Density-matrix bounds for silanol (H₃SiOH) as its Si–H2 and Si–H3 bonds stretch, (6e, 6o)

The model geometry is Cs, with these bond lengths in Å: Si–O 1.66; O–H1 0.96; Si–H2, Si–H3 1.49; Si–H4 1.48. Angles: H4–Si–O 106°, H2–Si–O 112°, H1–O–Si 120°. Dihedrals: H2–Si–O–H1 61°, H4–Si–O–H1 180°. From there Si–H2 and Si–H3 are set to r = 1.3, 1.49, 1.8, 2.2, 2.5, 3 and 3.7 Å, the pieces moving rigidly. At each point H is the Coulomb Hamiltonian of 6 electrons in the 6 natural orbitals of a ¹A′ CASSCF/cc-pVDZ solution, with 10 inner orbitals (8 a′, 2 a″) kept full. This finite model is defined by its integrals in double precision, and its lower bounds say nothing about the continuum.

Orbitals at 1.49 Å (Cs labels; main atomic weights):
1 (a′): σ(Si–H2, Si–H3); H2/H3 1s 51%, Si 3p 22%
2 (a′): σ(O–H1); O 2p 60%, H1 1s 29%
3 (a″): σ(Si–H2, Si–H3); H2/H3 1s 62%, Si 3p 35%
4 (a′): σ*(Si–H2, Si–H3); H2/H3 1s 44%, Si 3s 33%
5 (a′): σ*(O–H1); H1 1s 60%, O 2p 23%
6 (a″): σ*(Si–H2, Si–H3); Si 3p 50%, H2/H3 1s 36%, non-valence 12%

E(r) is H's lowest singlet eigenvalue, in millihartree (mEh) from −366.152 hartree. The correlation energy will mean its depth below the restricted Hartree–Fock solution of H that is reached from Φ, the closed-shell determinant of these orbitals with most weight in that state. How do the lower bounds hold up along this path, and do MP2 or coupled cluster fall below them?

Energy bounds are rounded outwards (lower ones down, upper ones up), and MP2, CCSD and CCSD(T) energies towards E. The bounds' gaps, and the percentages that follow, come from the printed numbers, and are rounded up where marked ≤.

⟨H⟩ is linear in the one- and two-electron density matrices (the moments), so its minimum under conditions that every state obeys is a lower bound, here certified in interval arithmetic. The minimizing moments are called the optimum. With annihilators a, occupations n = a†a and their total N, ⟨B†B⟩ ≥ 0 for any linear combination B of monomials aa (D), a†a† (Q) or a†a (G). For aaa (T1) or a†aa (T2), the three-electron terms cancel in ⟨B†B + BB†⟩ ≥ 0. The moments are spin-invariant, and obey the sum rules ⟨X(N − 6)⟩ = ⟨XS_z⟩ = 0 for X = 1 or a†a.

Full CI gives the trial state Ψ (¹A′), which is numerically exact, so the gaps below are the lower bounds' own slack.
r | natural occupations | weight of Φ | correlation energy | E ≤
1.3 Å | 1.99 1.99 1.98 0.02 0.01 0.01 | 0.98 | 41.5 | −9.029
1.49 Å | 1.98 1.98 1.98 0.02 0.02 0.01 | 0.97 | 47.0 | −46.891
1.8 Å | 1.98 1.96 1.95 0.05 0.03 0.02 | 0.95 | 60.5 | −13.285
2.2 Å | 1.98 1.91 1.88 0.14 0.07 0.02 | 0.89 | 86.7 | 70.962
2.5 Å | 1.98 1.86 1.75 0.27 0.12 0.02 | 0.80 | 115 | 124.773
3 Å | 1.98 1.87 1.24 0.76 0.13 0.02 | 0.56 | 188 | 172.263
3.7 Å | 1.98 1.92 1.02 0.98 0.08 0.02 | 0.48 | 291 | 174.361

Lower bounds, with each gap as a share of the correlation energy:
r | DQ | DQG | DQG+T1 | DQG+T1+T2
1.3 Å | −32.8 (57%) | −9.357 (0.79%) | −9.051 (0.053%) | −9.030 (≤ 0.0025%)
1.49 Å | −76.1 (62%) | −47.170 (0.59%) | −46.927 (0.077%) | −46.893 (≤ 0.0043%)
1.8 Å | −49.3 (60%) | −13.635 (0.58%) | −13.371 (0.14%) | −13.287 (≤ 0.0034%)
2.2 Å | 24.6 (53%) | 70.327 (0.73%) | 70.809 (0.18%) | 70.959 (0.0035%)
2.5 Å | 52.5 (63%) | 123.668 (0.96%) | 124.620 (0.13%) | 124.769 (0.0035%)
3 Å | 19.1 (81%) | 170.849 (0.75%) | 172.148 (0.061%) | 172.258 (0.0027%)
3.7 Å | 40.1 (46%) | 174.200 (0.055%) | 174.347 (0.0048%) | 174.360 (≤ 0.00035%)
mean seconds | 0.06 | 0.1 | 0.2 | 1

Next is the DQG optimum, uncertified. An eigenvalue is the least value of a condition's mean square over B with coefficients of norm 1 (– if above −10⁻⁵).
r | DQG gap | largest difference from Ψ's occupations | T1 eigenvalue | T2 eigenvalue | gap closed by T1
1.3 Å | 0.328 | 0.0006 | −0.0048 | −0.011 | 93%
1.49 Å | 0.279 | 0.0007 | −0.0067 | −0.015 | 87%
1.8 Å | 0.350 | 0.0009 | −0.0086 | −0.015 | 75%
2.2 Å | 0.635 | 0.0014 | −0.0071 | −0.013 | 76%
2.5 Å | 1.105 | 0.0043 | −0.0058 | −0.013 | 86%
3 Å | 1.414 | 0.013 | −0.0061 | −0.011 | 92%
3.7 Å | 0.161 | 0.0041 | −0.0059 | −0.013 | 91%

At 1.49 Å, Ψ has the leading weights |222000⟩ 0.973, |202020⟩ 0.0082, |121101⟩ 0.0075 (digits are occupations of that point's natural orbitals, in order). The DQG optimum violates T1, for example on orbitals 2 [σ(O–H1)], 5 [σ*(O–H1)] and 6 [σ*(Si–H2, Si–H3)]. Take B₁ = a₆↑a₅↓a₅↑ and B₂ = a₆↑a₂↓a₂↑ (braces are anticommutators).
rounded mean of | Ψ | DQG
{B₁†, B₁} = n₅↑n₅↓n₆↑ + (1−n₅↑)(1−n₅↓)(1−n₆↑) = 1 − n₅↑ − n₅↓ − n₆↑ + n₅↑n₅↓ + n₅↑n₆↑ + n₅↓n₆↑ | 0.983 | 0.997
{B₂†, B₂} = n₂↑n₂↓n₆↑ + (1−n₂↑)(1−n₂↓)(1−n₆↑) | 0.016 | 0.002
{B₁†, B₂} = [n₆↑ + (1−n₆↑)]a†₅↑a†₅↓a₂↓a₂↑ = a†₅↑a†₅↓a₂↓a₂↑ | −0.091 | −0.091
In the last column the cross term's size exceeds the Cauchy–Schwarz limit √(0.997×0.002) = 0.045. For B = B₁ + 8B₂, ⟨B†B + BB†⟩ = 0.997 + 64×0.002 − 16×0.091 = −0.331, against 0.551 in Ψ. Alone, this 2×2 block gives E ≥ −47.147, closing 8.2% of the gap.

That optimum also violates T2, for example on orbitals 2 [σ(O–H1)], 5 [σ*(O–H1)] and 6 [σ*(Si–H2, Si–H3)]. Take B₁ = a†₂↑a₆↑a₅↑ and B₂ = a†₅↓a₆↑a₂↓.
rounded mean of | Ψ | DQG
{B₁†, B₁} = (1−n₂↑)n₅↑n₆↑ + n₂↑(1−n₅↑)(1−n₆↑) = n₂↑ − n₂↑n₅↑ − n₂↑n₆↑ + n₅↑n₆↑ | 0.983 | 0.997
{B₂†, B₂} = n₂↓(1−n₅↓)n₆↑ + (1−n₂↓)n₅↓(1−n₆↑) | 0.016 | 0.002
{B₁†, B₂} = [n₆↑ + (1−n₆↑)]a†₅↑a†₅↓a₂↓a₂↑ = a†₅↑a†₅↓a₂↓a₂↑ | −0.091 | −0.091
In the last column the cross term's size exceeds the Cauchy–Schwarz limit √(0.997×0.002) = 0.045. For B = B₁ + 8B₂, ⟨B†B + BB†⟩ = 0.997 + 64×0.002 − 16×0.091 = −0.331, against 0.551 in Ψ. Alone, this 2×2 block gives E ≥ −47.147, closing 8.2% of the gap.

At 3 Å, where the DQG gap is largest in mEh, Ψ has the leading weights |222000⟩ 0.558, |220200⟩ 0.330, |211110⟩ 0.073. The DQG optimum violates T1, for example on orbitals 1 [σ(O–H1)] and 2, 5 [on Si]. Take B₁ = a₂↓a₂↑a₁↑ and B₂ = a₅↓a₅↑a₁↑.
rounded mean of | Ψ | DQG
{B₁†, B₁} = n₁↑n₂↑n₂↓ + (1−n₁↑)(1−n₂↑)(1−n₂↓) = 1 − n₁↑ − n₂↑ − n₂↓ + n₁↑n₂↑ + n₁↑n₂↓ + n₂↑n₂↓ | 0.889 | 0.907
{B₂†, B₂} = n₁↑n₅↑n₅↓ + (1−n₁↑)(1−n₅↑)(1−n₅↓) | 0.037 | 0.033
{B₁†, B₂} = [n₁↑ + (1−n₁↑)]a†₂↑a†₂↓a₅↓a₅↑ = a†₂↑a†₂↓a₅↓a₅↑ | −0.161 | −0.187
In the last column the cross term's size exceeds the Cauchy–Schwarz limit √(0.907×0.033) = 0.173. For B = B₁ + 4B₂, ⟨B†B + BB†⟩ = 0.907 + 16×0.033 − 8×0.187 = −0.061, against 0.193 in Ψ. Alone, this 2×2 block gives E ≥ 170.860, closing 0.8% of the gap.

That optimum also violates T2, for example on orbitals 2, 5 [on Si] and 6 [σ*(O–H1)]. Take B₁ = a†₆↓a₂↓a₂↑ and B₂ = a†₆↓a₅↓a₅↑.
rounded mean of | Ψ | DQG
{B₁†, B₁} = n₂↑n₂↓(1−n₆↓) + (1−n₂↑)(1−n₂↓)n₆↓ = n₆↓ + n₂↑n₂↓ − n₂↑n₆↓ − n₂↓n₆↓ | 0.889 | 0.908
{B₂†, B₂} = n₅↑n₅↓(1−n₆↓) + (1−n₅↑)(1−n₅↓)n₆↓ | 0.037 | 0.033
{B₁†, B₂} = [(1−n₆↓) + n₆↓]a†₂↑a†₂↓a₅↓a₅↑ = a†₂↑a†₂↓a₅↓a₅↑ | −0.161 | −0.187
In the last column the cross term's size exceeds the Cauchy–Schwarz limit √(0.908×0.033) = 0.173. For B = B₁ + 4B₂, ⟨B†B + BB†⟩ = 0.908 + 16×0.033 − 8×0.187 = −0.060, against 0.193 in Ψ. Alone, this 2×2 block gives E ≥ 170.860, closing 0.8% of the gap.

At 3.7 Å, Ψ has the leading weights |222000⟩ 0.484, |220200⟩ 0.466, |202020⟩ 0.020. The DQG optimum violates T1, for example on orbitals 1 [σ(O–H1)], 2 [on Si] and 5 [Si 3p]. Take B₁ = a₂↓a₂↑a₁↑ and B₂ = a₅↓a₅↑a₁↑.
rounded mean of | Ψ | DQG
{B₁†, B₁} = n₁↑n₂↑n₂↓ + (1−n₁↑)(1−n₂↑)(1−n₂↓) = 1 − n₁↑ − n₂↑ − n₂↓ + n₁↑n₂↑ + n₁↑n₂↓ + n₂↑n₂↓ | 0.951 | 0.965
{B₂†, B₂} = n₁↑n₅↑n₅↓ + (1−n₁↑)(1−n₅↑)(1−n₅↓) | 0.048 | 0.035
{B₁†, B₂} = [n₁↑ + (1−n₁↑)]a†₂↑a†₂↓a₅↓a₅↑ = a†₂↑a†₂↓a₅↓a₅↑ | −0.194 | −0.195
In the last column the cross term's size exceeds the Cauchy–Schwarz limit √(0.965×0.035) = 0.184. For B = B₁ + 5B₂, ⟨B†B + BB†⟩ = 0.965 + 25×0.035 − 10×0.195 = −0.110, against 0.211 in Ψ. Alone, this 2×2 block gives E ≥ 174.205, closing 3.1% of the gap.

MP2, CCSD (iterated from the CISD amplitudes) and CCSD(T) are floating-point values for the same H, on the restricted Hartree–Fock solution that Φ relaxes to. A value below a lower bound is marked with the first rung that shows it. Unmarked values lie above E.
r | HOMO–LUMO gap (hartree) | MP2 | CCSD | CCSD(T)
1.3 Å | 1.25 | 4.1 | −9.016 | −9.025
1.49 Å | 1.01 | −31.1 | −46.865 | −46.882
1.8 Å | 0.72 | 9.4 | −13.190 | −13.247
2.2 Å | 0.48 | 108.1 | 71.44 | 71.150
2.5 Å | 0.37 | 177.8 | 126.03 | 125.13
3 Å | 0.23 | 266.1 | 166.7 < DQG | 165.6 < DQG
3.7 Å | 0.11 | 164.7 < DQG | 174.365 | 172.2 < DQG
CCSD is below this H's exact energy at 3 Å, by at least 172.258 − 166.7 = 5.558 mEh (3.0% of the correlation energy). CCSD(T) is below this H's exact energy at 3 Å and 3.7 Å, at 3 Å by at least 172.258 − 165.6 = 6.658 mEh (3.5% of the correlation energy). MP2 is below this H's exact energy at 3.7 Å, by at least 174.360 − 164.7 = 9.66 mEh (3.3% of the correlation energy).

One point's lower bound and another's upper bound enclose E(3.7 Å) − E(1.49 Å), which the trial energies put at 221.252.
conditions | at least | at most | width over that
DQG | 174.200 − (−46.891) = 221.091 | 174.361 − (−47.170) = 221.531 | 0.20%
DQG+T1 | 174.347 − (−46.891) = 221.238 | 174.361 − (−46.927) = 221.288 | 0.023%
DQG+T1+T2 | 174.360 − (−46.891) = 221.251 | 174.361 − (−46.893) = 221.254 | 0.0014%
DQG proves that 1.49 Å is the lowest of these points in this orbital space, whereas DQ cannot rule out 1.8 Å.